Necessary and sufficient conditions for the well (1 + r²)/(1 + r)⁵ to bind

In the continuum in three dimensions, H = −∇² − g v(r) (ħ = 1, mass ½), with v(r) = (1 + r²)/(1 + r)⁵. For angular momenta ℓ = 0, 1, 2, 4, 5, 7 and 8, bound the coupling at which the first bound state appears.

Bounds and their coefficients are rounded outwards (lower bounds down, sufficient couplings up). The table of lower bounds and the errors come from the printed numbers.

With t = ln r and λ = ℓ + ½, a sector binds exactly when some w(t), which stands for √r times the radial function, has ∫(w′² + λ²w²) dt < g∫q w² dt, where q = r²v. Hölder's inequality and the sharp Sobolev inequality on the line then require g^p I(p) ≥ C(2λ)^(2p−1), with I(p) = ∫q^p dt and C = p^p Γ(p)²/((p − 1)^(p−1) Γ(2p)) (Glaser–Martin–Grosse–Thirring). p = 1 is Bargmann's condition. Below, y = 1 + r.

I(1) = ∫₁^∞ [1/y² − 3/y³ + 4/y⁴ − 2/y⁵] dy = 1 − 3/2 + 4/3 − 1/2 = 1/3 ≈ 0.333333, so g ≥ 6λ
I(5/4) = ∫ r^(3/2) (1 + r²)^(5/4)/(1 + r)^(25/4) dr ≈ 0.159826, so g ≥ 11.180λ^(6/5)
I(3/2) = ∫ r²(1 + r²)^(3/2)/(1 + r)^(15/2) dr ≈ 0.0785408, so g ≥ 13.924λ^(4/3)
I(2) = ∫₁^∞ [1/y³ − 7/y⁴ + 23/y⁵ − 45/y⁶ + 56/y⁷ − 44/y⁸ + 20/y⁹ − 4/y¹⁰] dy = 1/2 − 7/3 + 23/4 − 9 + 28/3 − 44/7 + 5/2 − 4/9 = 5/252 ≈ 0.0198413, so g ≥ 16.395λ^(3/2)
I(3) = ∫₁^∞ [1/y⁴ − 11/y⁵ + 58/y⁶ − 192/y⁷ + 441/y⁸ − 735/y⁹ + 904/y¹⁰ − 818/y¹¹ + 532/y¹² − 236/y¹³ + 64/y¹⁴ − 8/y¹⁵] dy = 1/3 − 11/4 + 58/5 − 32 + 63 − 735/8 + 904/9 − 409/5 + 532/11 − 59/3 + 64/13 − 4/7 = 503/360360 ≈ 0.00139583, so g ≥ 17.278λ^(5/3)
I(4) = 4073/38798760 ≈ 0.000104978, so g ≥ 16.951λ^(7/4)
I(6) = 60887/93163582512 ≈ 6.53549×10⁻⁷, so g ≥ 16.015λ^(11/6)
p → ∞ is Hardy's bound. q peaks at r ≈ 3.27, where dq/dr = −r(−2 + 3r − 4r² + r³)/(1 + r)⁶ vanishes, and q ≤ 0.088081 gives g ≥ 11.353λ².

The resulting lower bounds on g are:
ℓ | p = 1 | 5/4 | 3/2 | 2 | 3 | 4 | 6 | ∞
0 | 3.00 | 4.86 | 5.52 | 5.7965 | 5.44 | 5.03 | 4.49 | 2.83
1 | 9.00 | 18.1 | 23.9 | 30.1 | 33.96 | 34.463 | 33.67 | 25.5
2 | 15.0 | 33.5 | 47.2 | 64.8 | 79.5 | 84.2 | 85.917 | 70.9
4 | 27.0 | 67.9 | 103 | 156 | 211 | 235 | 252.3 | 229
5 | 33.0 | 86.4 | 135 | 211 | 296 | 334 | 364 | 343
7 | 45.0 | 125 | 204 | 336 | 496 | 576 | 643 | 638
8 | 51.0 | 145 | 241 | 406 | 611 | 717 | 809 | 820

As v never rises, the s wave also needs √g ∫√v dr ≥ π/2 (Calogero–Cohn), and ∫√v dr ≈ 1.70043 gives g ≥ 0.85.

Any trial w gives a sufficient coupling, the left side's integral over the right's. Calogero's has a kink at r = R, and the Sobolev optimizers are smooth.
ℓ = 0: √min(r/R, R/r) with R = 3.2 gives 1/0.13406, or 7.46. sech(ln(r/3.2)/2) gives (4/3)/0.229823, or 5.8016.
ℓ = 1: min(r/R, R/r)^(3/2) with R = 3.2 gives 3/0.055688, or 53.9. sech³(ln(r/3.2)/2) gives (192/35)/0.1591227, or 34.4748.
ℓ = 2: min(r/R, R/r)^(5/2) with R = 3.3 gives 5/0.034487, or 145.0. sech⁵(ln(r/3.2)/2) gives (2560/231)/0.1289445, or 85.9459.
ℓ = 4: min(r/R, R/r)^(9/2) with R = 3.3 gives 9/0.019437, or 464. sech⁸(9 ln(r/3.2)/16) gives (294912/12155)/0.0943525, or 257.149.
ℓ = 5: min(r/R, R/r)^(11/2) with R = 3.3 gives 11/0.015939, or 691. sech⁸(11 ln(r/3.2)/16) gives (32768/1105)/0.0785081, or 377.73.
ℓ = 7: min(r/R, R/r)^(15/2) with R = 3.3 gives 15/0.011714, or 1281. sech⁸(15 ln(r/3.3)/16) gives (98304/2431)/0.0585496, or 690.7.
ℓ = 8: min(r/R, R/r)^(17/2) with R = 3.3 gives 17/0.010341, or 1644. sech⁸(17 ln(r/3.3)/16) gives (32768/715)/0.0518957, or 884.

A validated node count gives the true thresholds, and relative errors are measured from the middle of its interval. The table has them for the better upper bound and for the best finite p above. Its last columns share out the latter's loss, unless that is negligible, between the two inequalities, in the true state (uncertified).
ℓ | between | upper bound's error | p | its error | Hölder's share | Sobolev's
0 | 5.80049 and 5.80050 | 0.019% | 2 | 0.069% | 82% | 18%
1 | 34.47117 and 34.47118 | 0.011% | 4 | 0.024% | – | –
2 | 85.93677 and 85.93678 | 0.011% | 6 | 0.023% | – | –
4 | 257.0872 and 257.0873 | 0.024% | 6 | 1.9% | 54% | 46%
5 | 376.740 and 376.741 | 0.26% | 6 | 3.4% | 54% | 46%
7 | 684.17 and 684.18 | 0.95% | 6 | 6.0% | 54% | 46%
8 | 871.9 and 872.0 | 1.4% | 6 | 7.2% | 54% | 46%